Two-dimensional H in a harmonic wire, odd in x: finding a lower bound with a short, complete proof

An electron moves in the xz plane at distance r from a charge 1 fixed at the origin, and at distance ρ from the z axis. A harmonic trap centred on the origin has frequency 0 along z and 0.15 across. E is the lowest level that is odd in x. In atomic units
  H = −∇²/2 + V, with V = 9ρ²/800 − 1/r.
A large variational calculation gives a computed E, which guides the searches but is not used in the proofs. The task is to prove a lower bound without a basis set, and to find an upper bound.

The configurations are 0 ≤ ρ ≤ r. The lowest state is unique and has no nodes beyond those that its symmetry forces, so it is χ times a function of r and ρ², where χ = x. As ∇²χ = 0, ∇²(χf) = χΔf, where Δf = ∇²f + 2∇χ·∇f/χ. Then, off the axis,
  |∇r|² = 1, |∇ρ|² = 1, ∇r·∇ρ = ρ/r, Δr = 3/r, Δρ = 2/ρ.

The local energy of φ = χ exp(−S) is
  W = Hφ/φ = V + ΔS/2 − |∇S|²/2.
For any state ψ of this form, integration by parts gives ⟨ψ|H − W|ψ⟩ = ∫|∇ψ − ψ∇φ/φ|²/2 ≥ 0, so E ≥ inf W (Barta's inequality). Here S must be finite inside the region. It may have cusps, but no kink across a line, which would add a delta function to W. To be checked by hand, the proof must be short, so allow at most 15 terms in the numerator of W minus a constant, as one fraction in r and ρ. Limits are for ε → 0⁺. Proved bounds are rounded outwards, the window comes from the printed bounds, and its percentage is rounded up.

A beam search adds simple terms to S one at a time, within that limit, with constants sized from the variational calculation. At each step it keeps up to three forms of S, judged by their gap to the computed E and the length of the numerator, and in all it tries about 80. The steps below retrace the start of the winning form, and show in hindsight that all but the last fall short of the final bound. Each new term is compared with others that are picked afterwards, from those that do clearly worse, or from the best few of those that are too long for the search.

Start with S = αr, for which
  W = (3α − 2)/(2r) − α²/2 + 9ρ²/800.
A search over simple configurations finds one that bounds inf W from above.
  At r = 2, ρ = 1 (at 30° to the axis), W is W₁ = −α²/2 + 3α/4 − 391/800.
So inf W ≤ W₁ = −83/400 − (4α − 3)²/32. Whatever the coefficients, that is at most −0.207.

Some candidates for a term βf, with all the coefficients optimized (computed):
  f | terms in the numerator | best β | inf W
  ρ²/r | 6 | 0.028 | −0.220
  ρ⁴/(5 + r)² | 25 | no gain (meaning under about 1% of what is left to gain)
  ρ² | 4 | 0.022 | −0.174
  ρ²/(10 + ρ²) | 11 | 0.20 | −0.188
Another candidate within the limit, rρ²/(2 + r), does better at this step. But the winning form has f = ρ², for which Δf = 6, so that S = αr + βρ².
The winning form has two more terms, ρ²/(5 + r) and ln(5 + r), which raise inf W to about −0.1569 (computed). But no short proof is found beyond this step, so stop here.
This step's optimum has α ≈ 0.692 and β ≈ 0.0217. To leave room to round the coefficients, aim for E ≥ −0.177.

Round the coefficients to fractions one at a time, optimizing the rest again. Repeat with larger denominators, and keep the shortest proof found. With S = 7r/10 + ρ²/40,
  ∂S/∂r = 7/10
  ∂S/∂ρ = ρ/20
  ΔS = 21/(10r) + 3/20
Multiply W + 0.177 by D = 4000r, which is positive, one part at a time:
  D(V + 0.177) = −4000 + 708r + 45rρ²
  DΔS/2 = 4200 + 300r
  D|∇S|²/2 = 980r + 140ρ² + 5rρ²
  N = D(W + 0.177) = 200 + 28r − 140ρ² + 40rρ²
Put r = ρ + v, with ρ ≥ 0 and v ≥ 0. Then
  N = 200 + 28ρ + 28v − 140ρ² + 40ρ³ + 40ρ²v = 8(5 − 2ρ)² + 19ρ(2 − ρ)² + 16ρ(7 − 3ρ)²/7 + 28v + 3ρ³/7 + 40ρ²v
In the final forms, every term is a product of squares and of factors that are nonnegative in the allowed ranges, so W ≥ −0.177 everywhere, and E ≥ −0.177.

For an upper bound, try ψ = χP exp(−S), with S = αr and P a polynomial. With the parameters optimized (computed), a constant polynomial gives −0.1477.
For one more term in it, eight candidates are tried. The best, and a few of those that do clearly worse, would give:
  r²: −0.1512
  r² − ρ²: −0.1485
  rρ²: −0.1515
  ρ²: −0.1527
Keep ρ².

Take S = 3r/4 and P = 56 − ρ². By the variational principle E ≤ ⟨WP² + |∇P|²/2⟩/⟨P²⟩, where ⟨X⟩ is the mean of X with weight |χ|² exp(−2S). Here
  W = V + ΔS/2 − |∇S|²/2 = 1/(8r) − 9/32 + 9ρ²/800
  P² = 3136 − 112ρ² + ρ⁴
  |∇P|²/2 = 2ρ²
Averaged over directions with weight |χ|², ρ² → 3r²/4, ρ⁴ → 5r⁴/8 and ρ⁶ → 35r⁶/64. The radial integral has the weight r³, with r from 0 to ∞. Every integrand is then a polynomial times an exponential, and ∫rⁿ exp(−kr) = n!/kⁿ⁺¹. This gives ⟨1/r⟩ = 1/2, ⟨ρ²/r⟩ = 2, ⟨ρ²⟩ = 20/3, ⟨ρ⁴/r⟩ = 200/9, ⟨ρ⁴⟩ = 2800/27 and ⟨ρ⁶⟩ = 78400/27.
With the exact means, ⟨P²⟩ = 67312/27 and ⟨WP² + |∇P|²/2⟩ ≈ −379.86, which proves E ≤ −0.1523.

Together, −0.177 ≤ E ≤ −0.1523, a window of 0.0247. The continuum for this symmetry starts at 0.225, so the state is bound, and the window is at most 6.6% of its binding energy.